Lattice gas on the hcp lattice, with a hard core, V₁′, V₂, V₃ and V₄′

The infinite hcp lattice consists of the integer points (x, y, z) with x − y ≡ 0 mod 3 for even z and x − y ≡ 1 mod 3 for odd z, with metric R² = x² + xy + y² + 2z². Each site has an occupation n = 0 or 1, and H = Σ V nᵢnⱼ, counting each pair once, with couplings labelled by symmetry class. No two particles may form a pair of class 1.

class | R² | example | pairs per site
1 | 3 | (0,0,0) to (1,1,0), Δz = 0 | 3
1′ | 3 | (0,0,0) to (1,0,1), Δz = ±1 | 3
2 | 6 | (0,0,0) to (0,2,1) | 3
3 | 8 | (0,0,0) to (0,0,2) | 1
4′ | 9 | (0,0,0) to (3,0,0), Δz = 0 | 3

Bound the least energy per site E₀ at each density θ from 0 to close packing, for (V₁′, V₂, V₃, V₄′) = (10, −1, 1, 3), (2, −1, −2, 2), (8, 4, −3, 3), (5, 5, −1, −5), (−4, 1, 3, 2), (−4, 1, −1, 1), (4, 2, 1, −1), (6, 2, −2, 1) and (20, 8, −6, 13).

With spatial averages θ = ⟨n⟩ and P = ⟨nᵢnⱼ⟩, the energy per site is E = 3V₁′P₁′ + 3V₂P₂ + V₃P₃ + 3V₄′P₄′. An inequality that holds in every state of a small cluster can be averaged over all the cluster's symmetry images. That makes it a linear constraint on these moments in any configuration, periodic or not. Below, a, b, c, … are the values on a cluster's sites, in order, and brackets give the classes of their pairs. Coexisting domains of two structures attain the chord between their points (θ, E). Kanamori's method proves a chord to be E₀ by writing E minus the chord as a sum of nonnegative terms.

For (10, −1, 1, 3), E = 30P₁′ − 3P₂ + P₃ + 9P₄′. A search of periodic cells suggests these structures, with moments (θ, P₁′, P₂, P₃, P₄′):
I: the empty lattice; (0, 0, 0, 0, 0); E = 0
II: particles only at (0,0,0), (0,2,1), with periods (0,0,2), (2,2,0), (−2,4,0) (8-site cell, D0₁₉ order); (1/4, 0, 1/4, 1/4, 0); E = −1/2
III: particles only where y + z ≡ 0 mod 3 (6-site cell, space group C2/c); (1/3, 1/9, 1/9, 0, 1/3); E = 6

On the right triangle a (0,0,0), b (3,0,0), c (1,0,1) [ac in class 1′; bc in 2; ab in 4′], the integer N = a−b+c has ⟨N⟩ = θ and ⟨N²⟩ = 3θ + 2P₁′ − 2P₂ − 2P₄′, so N(N−1) ≥ 0 gives L₁ = θ + P₁′ − P₂ − P₄′ ≥ 0.
On the 4-site cluster a (1,0,−1), b (0,0,0), c (3,0,0), d (1,0,1) [ab, bd in 1′; ac, cd in 2; ad in 3; bc in 4′], N = a+b−c+d has ⟨N⟩ = 2θ and ⟨N²⟩ = 4θ + 4P₁′ − 4P₂ + 2P₃ − 2P₄′, so N(N−1) ≥ 0 gives L₂ = θ + 2P₁′ − 2P₂ + P₃ − P₄′ ≥ 0.
Chord I–II is exact, as E + 2θ = L₁ + L₂ + 27P₁′ + 11P₄′ ≥ 0.
On the rhombus a (2,−1,0), b (0,0,0), c (3,0,0), d (1,1,0) [ab, ac, ad, bd, cd excluded; bc in 4′], N = a+b+c+d has ⟨N⟩ = 4θ and ⟨N²⟩ = 4θ + 2P₄′, so (N−1)(N−2) ≥ 0 gives L₃ = 1 − 4θ + P₄′ ≥ 0.
On the regular tetrahedron a (2,−1,0), b (0,0,0), c (1,1,0), d (1,0,1) [ab, ac, bc excluded; ad, bd, cd in 1′], N = a+b+c+d has ⟨N⟩ = 4θ and ⟨N²⟩ = 4θ + 6P₁′, so (N−1)(N−2) ≥ 0 gives L₄ = 1 − 4θ + 3P₁′ ≥ 0.
Chord II–III is exact, as E − (78θ − 20) = L₁ + L₂ + 11L₃ + 9L₄ ≥ 0.
On (0,0,0), (3,0,0) [in class 4′], L₅ = ⟨a(1−b)⟩ = θ − P₄′ ≥ 0.
Also 1/3 − θ = (1/3)L₃ + (1/3)L₅, so III is close-packed.

So at chemical potential μ the ground state has θ = 1/4 for −2 < μ < 78. A linear program at fixed θ also bounds E₀, starting from the range that the one-site moment leaves each term alone (Fréchet's inequalities). The table gives its bound at the θ of II and III as larger clusters are admitted, and the worst gap there, relative to |E| = 6 of III.

θ | 1/4 | 1/3 | gap
each term alone (Fréchet) | −3/4 | −1 | 117%
plus L on ≤ 3 sites | −3/4 | −1 | 117%
plus L on ≤ 4 sites | −1/2 | 6 | 0

For (2, −1, −2, 2), E = 6P₁′ − 3P₂ − 2P₃ + 6P₄′. The candidates are:
I: θ = 0, E = 0
II: θ = 1/4, E = −5/4
IV: particles only where x ≡ 0 mod 3 (6-site cell, space group Cmcm); (1/3, 1/9, 1/9, 1/3, 1/3); E = 5/3

On (0,0,0), (0,0,2) [in class 3], L₆ = ⟨b(1−a)⟩ = θ − P₃ ≥ 0.
Chord I–II is exact, as E + 5θ = (3/2)L₂ + (7/2)L₆ + 3P₁′ + (15/2)P₄′ ≥ 0.
Chord II–IV is exact, as E − (35θ − 10) = 3L₁ + 9L₃ + L₄ + 2L₆ ≥ 0.
So θ = 1/4 for −5 < μ < 35. At θ = 1/3 the linear program's bound, with Fréchet's inequalities always kept, drops from 5/3 to 7/6 without L₁, −1 without L₃ and 4/3 without L₄. No other single L matters there.

For (8, 4, −3, 3), E = 24P₁′ + 12P₂ − 3P₃ + 9P₄′. The candidates are:
I: θ = 0, E = 0
V: particles only where 4x − y ≡ 0, 7 mod 18 (12-site cell, space group P2₁/m); (1/6, 0, 0, 1/6, 0); E = −1/2
VI: particles only at (0,0,0), (2,1,1), with periods (0,0,2), (2,2,0), (−2,4,0) (8-site cell, space group Cmcm); (1/4, 1/12, 0, 1/4, 0); E = 5/4
IV: θ = 1/3, E = 6

Chord I–V is exact, as E + 3θ = 3L₆ + 24P₁′ + 12P₂ + 9P₄′ ≥ 0.
On the regular octahedron a (0,0,0), b (1,1,0), c (−1,2,0), d (1,0,1), e (−1,1,1), f (0,2,1) [ab, ac, bc, de, df, ef excluded; ad, ae, bd, bf, ce, cf in 1′; af, be, cd in 2], N = a+b+c+d+e+f has ⟨N⟩ = 6θ and ⟨N²⟩ = 6θ + 12P₁′ + 6P₂, so (N−1)(N−2) ≥ 0 gives L₇ = 1 − 6θ + 6P₁′ + 3P₂ ≥ 0.
Chord V–VI is exact, as E − (21θ − 4) = 3L₆ + 4L₇ + 9P₄′ ≥ 0.
Chord VI–IV is exact, as E − (57θ − 13) = 9L₃ + 3L₆ + 4L₇ ≥ 0.
So θ = 1/6 for −3 < μ < 21 and θ = 1/4 for 21 < μ < 57. At θ = 1/3 the linear program's bound drops from 6 to 3 without L₃ and 14/3 without L₇. No other single L matters there.

For (5, 5, −1, −5), E = 15P₁′ + 15P₂ − P₃ − 15P₄′. The candidates are:
I: θ = 0, E = 0
VII: particles only where 2x + 3z ≡ 1 mod 6 (6-site cell, space group P-62m); (1/6, 0, 0, 1/6, 1/6); E = −8/3
IV: θ = 1/3, E = −2

Chord I–VII is exact, as E + 16θ = 15L₅ + L₆ + 15P₁′ + 15P₂ ≥ 0.
On the sites of L₁, (b+c−a)(b+c−a−1) ≥ 0 gives L₈ = θ − P₁′ + P₂ − P₄′ ≥ 0.
Chord VII–IV is exact, as E − (4θ − 10/3) = 10L₅ + L₆ + (10/3)L₇ + 5L₈ ≥ 0.
So θ = 1/6 for −16 < μ < 4.

For (−4, 1, 3, 2), E = −12P₁′ + 3P₂ + 3P₃ + 6P₄′. The candidates are:
I: θ = 0, E = 0
VIII: particles only at (0,0,0), (1,0,1), with periods (1,1,2), (1,1,−2), (−2,4,0) (8-site cell, space group C2/c); (1/4, 1/12, 0, 0, 0); E = −1
III: θ = 1/3, E = 1

On the sites of L₄, N = a+b+c−d has ⟨N⟩ = 2θ and ⟨N²⟩ = 4θ − 6P₁′, so N(N−1) ≥ 0 gives L₉ = θ − 3P₁′ ≥ 0.
Chord I–VIII is exact, as E + 4θ = 4L₉ + 3P₂ + 3P₃ + 6P₄′ ≥ 0.
Chord VIII–III is exact, as E − (24θ − 7) = 6L₃ + L₇ + 6L₉ + 3P₃ ≥ 0.
So θ = 1/4 for −4 < μ < 24. At θ = 1/4 the linear program's bound drops from −1 to −3 without L₉. No other single L matters there.

For (−4, 1, −1, 1), E = −12P₁′ + 3P₂ − P₃ + 3P₄′. The candidates are:
I: θ = 0, E = 0
VI: θ = 1/4, E = −5/4
IV: θ = 1/3, E = −1/3

Chord I–VI is exact, as E + 5θ = L₆ + 4L₉ + 3P₂ + 3P₄′ ≥ 0.
Chord VI–IV is exact, as E − (11θ − 4) = 3L₃ + L₆ + L₇ + 6L₉ ≥ 0.
So θ = 1/4 for −5 < μ < 11. At θ = 1/4 the linear program's bound drops from −5/4 to −13/4 without L₉. No other single L matters there.

For (4, 2, 1, −1), E = 12P₁′ + 6P₂ + P₃ − 3P₄′. The candidates are:
I: θ = 0, E = 0
IX: particles only where 2x − z ≡ 0 mod 6 (6-site cell, space group R32); (1/6, 0, 0, 0, 1/6); E = −1/2
III: θ = 1/3, E = 1

Chord I–IX is exact, as E + 3θ = 3L₅ + 12P₁′ + 6P₂ + P₃ ≥ 0.
Chord IX–III is exact, as E − (9θ − 2) = 3L₅ + 2L₇ + P₃ ≥ 0.
So θ = 1/6 for −3 < μ < 9.

For (6, 2, −2, 1), E = 18P₁′ + 6P₂ − 2P₃ + 3P₄′. The candidates are:
I: θ = 0, E = 0
V: θ = 1/6, E = −1/3
X: particles only where y + 2z ≡ 0 mod 4 (8-site cell, space group Pmmn); (1/4, 0, 1/6, 1/4, 1/12); E = 3/4
IV: θ = 1/3, E = 3

Chord I–V is exact, as E + 2θ = 2L₆ + 18P₁′ + 6P₂ + 3P₄′ ≥ 0.
On a (0,0,0), b (1,1,0), c (−1,2,0), d (0,3,0), e (1,0,1), f (−1,1,1), g (2,1,1), k (0,2,1), add these lines, whose means follow the arrows:
  −(a + b + c + e + f + k) → −6θ
  ae + af + be + bk + cf + ck → 6P₁′
  ak + bf + ce − dg → 2P₂
  ad + fg → 2P₄′
Over 36 allowed states the least sum is −1, so L₁₀ = 1 − 6θ + 6P₁′ + 2P₂ + 2P₄′ ≥ 0.
Chord V–X is exact, as E − (13θ − 5/2) = 2L₆ + L₇ + (3/2)L₁₀ + 3P₁′ ≥ 0.
On a (2,−1,0), b (0,0,0), c (3,0,0), d (1,1,0), e (−1,2,0), f (2,2,0), g (0,3,0), k (1,0,1), l (2,1,1), m (0,2,1), add:
  −3(k + l + m) − 4(a + b + c + e + f + g) − 9d → −42θ
  3(dk + dl + dm) + 2(ak + bk + cl + em + fl + gm) → 21P₁′
  al + bm + ck + ek + fm + gl → 6P₂
  ae + af + bc + bg + cg + ef → 6P₄′
Over 76 allowed states the least sum is −9, so L₁₁ = 3 − 14θ + 7P₁′ + 2P₂ + 2P₄′ ≥ 0.
Chord X–IV is exact, as E − (27θ − 6) = (1/2)L₄ + 2L₆ + L₇ + (3/2)L₁₁ ≥ 0.
So θ = 1/6 for −2 < μ < 13 and θ = 1/4 for 13 < μ < 27.

For (20, 8, −6, 13), E = 60P₁′ + 24P₂ − 6P₃ + 39P₄′. The candidates are:
I: θ = 0, E = 0
V: θ = 1/6, E = −1
VI: θ = 1/4, E = 7/2
XI: particles only at (0,0,0), (2,2,0), (4,4,0), (1,0,1), (4,0,1), (1,3,1), (4,3,1), with periods (0,0,2), (6,0,0), (0,6,0) (24-site cell, space group P-62m); (7/24, 1/12, 1/12, 7/24, 1/6); E = 47/4
IV: θ = 1/3, E = 61/3

Chord I–V is exact, as E + 6θ = 6L₆ + 60P₁′ + 24P₂ + 39P₄′ ≥ 0.
Chord V–VI is exact, as E − (54θ − 10) = 6L₆ + 4L₇ + 6L₁₀ + 27P₄′ ≥ 0.
On a cluster of 11 sites, optimized weights (not listed), checked on all 126 allowed states, give L₁₂ = 23 − 108θ + 48P₁′ + 16P₂ + 19P₄′ ≥ 0.
Chord VI–XI is exact, as E − (198θ − 46) = (99/4)L₃ + 6L₆ + 4L₇ + (3/4)L₁₂ ≥ 0.
Chord XI–IV is exact, as E − (206θ − 145/3) = 31L₃ + 6L₆ + (16/3)L₇ + 4L₁₁ ≥ 0.
So θ = 1/6 for −6 < μ < 54, θ = 1/4 for 54 < μ < 198 and θ = 7/24 for 198 < μ < 206. At θ = 1/3 the linear program's bound drops from 61/3 to 163/9 without L₃. No other single L matters there.

The searches whose results were kept took 0.3 s, with candidate clusters and inequalities already listed.